Building the Kantorovich potential of six electrons on 8 sites of a triangular lattice

A finite lattice model has six electrons, at most two per site. Along two unit vectors at 60°, the sites are A (3,0), B (1,1), C (2,1), D (3,1), E (0,2), F (1,2), G (0,3), H (1,3):

      A
   B C D
  E F
   G H

The Coulomb pair energy 60/r is rounded to w = 60, 35, 30, 23, 20 at squared distances r² = 1, 3, 4, 7, 9. A pair on one site has w = 90. The mean occupations are ρ = A 0.4, B 0.6, C 1.6, D 0.6, E 0.4, F 1.6, G 0.4, H 0.4. A plan is a mixture of configurations (lists of occupied sites) with these means, and V is the least mean repulsion of any plan. No quantum state with these occupations has less.

The pair energies are
   A  B  C  D  E  F  G  H
A 90 35 60 60 23 30 20 23
B    90 60 30 60 60 35 30
C       90 60 35 60 30 35
D          90 23 35 23 30
E             90 60 60 35
F                90 60 60
G                   90 60
H                      90

Given any potential u on the sites, call a configuration's repulsion minus its sum of u its net energy. If c is the lowest of the 784 net energies, averaging gives V ≥ c + Σ u_i ρ_i. Start from u = 0. The lowest configuration is ABDEGH, so V ≥ c = 35 + 60 + 23 + 20 + 23 + 30 + 60 + 35 + 30 + 23 + 23 + 30 + 60 + 35 + 60 = 547.

If every lowest configuration has at most k electrons in a set S, but ρ(S) > k, raising u on S by δ gains δ(ρ(S) − k), until a fuller configuration ties. Each step scans many sets for an S with a large gain. It lists the configurations that are lowest, then one that ties with them soonest and its present net energy.
1. S = CF has ρ = 3.2 but gets none from ABDEGH. ACDEGH has 1 there, at 577, so δ = 30. Now u = (0, 0, 30, 0, 0, 30, 0, 0), c = 547, V ≥ 643.
2. S = CF has ρ = 3.2 but gets at most 1 from ABDEGH, ACDEGH. ACDEFH has 2 there, at 629 − 30 − 30 = 569, so δ = 22. Now u = (0, 0, 52, 0, 0, 52, 0, 0), c = 525, V ≥ 691.4.
3. S = BCDF has ρ = 4.4 but gets at most 3 from ACDEFH, ACDEGH. ABCDFG has 4 there, at 658 − 52 − 52 = 554, so δ = 29. Now u = (0, 29, 81, 29, 0, 81, 0, 0), c = 438, V ≥ 732.
4. S = BCF has ρ = 3.8 but gets at most 3 from ABCDFG, ACDEFH. BCCDFG has 4 there, at 753 − 29 − 81 − 81 − 29 − 81 = 452, so δ = 14. Now u = (0, 43, 95, 29, 0, 95, 0, 0), c = 396, V ≥ 743.2.
5. S = ABCEFGH has ρ = 5.4 but gets 5 from ABCDFG, BCCDFG. ACCEFH has 6 there, at 701 − 95 − 95 − 95 = 416, so δ = 20. Now u = (20, 63, 115, 29, 20, 115, 20, 20), c = 296, V ≥ 751.2.
6. S = BCEF has ρ = 4.2 but gets at most 4 from ABCDFG, ACCEFH, BCCDFG. ACCEFF has 5 there, at 813 − 20 − 115 − 115 − 20 − 115 − 115 = 313, so δ = 17. Now u = (20, 80, 132, 29, 37, 132, 20, 20), c = 228, V ≥ 754.6.
7. S = BEFGH has ρ = 3.4 but gets 3 from ACCEFF, ACCEFH, BCCDFG. BCDFFG has 4 there, at 758 − 80 − 132 − 29 − 132 − 132 − 20 = 233, so δ = 5. Now u = (20, 85, 132, 29, 42, 137, 25, 25), c = 213, V ≥ 756.6.
8. S = BCFH has ρ = 4.2 but gets 4 from ACCEFF, ACCEFH, BCCDFG, BCDFFG. ABCFFH has 5 there, at 753 − 20 − 85 − 132 − 137 − 137 − 25 = 217, so δ = 4. Now u = (20, 89, 136, 29, 42, 141, 25, 29), c = 197, V ≥ 757.4.
9. S = CDFH has ρ = 4.2 but gets 4 from ABCFFH, ACCEFF, ACCEFH, BCCDFG, BCDFFG. CCDEFF has 5 there, at 823 − 136 − 136 − 29 − 42 − 141 − 141 = 198, so δ = 1. Now u = (20, 89, 137, 30, 42, 142, 25, 30), c = 193, V ≥ 757.6.

The lowest configurations can now be mixed into ρ, and such a plan attains the bound:
probability | configuration | repulsion | sum of u
0.2 | ABCFFH | 753 | 560
0.2 | ACCEFH | 701 | 508
0.2 | BCCDFG | 753 | 560
0.2 | BCDFFG | 758 | 565
0.2 | CCDEFF | 823 | 630
Hence V = 0.2·753 + 0.2·701 + 0.2·753 + 0.2·758 + 0.2·823 = 757.6, which is 248 below the mean field, ½Σ_ij w_ij ρ_i ρ_j = 1005.6. Relative to that 248, the gap was 85% initially, 27% after step 2, 2.6% after step 5, 0.40% after step 7 and 0.081% after step 8.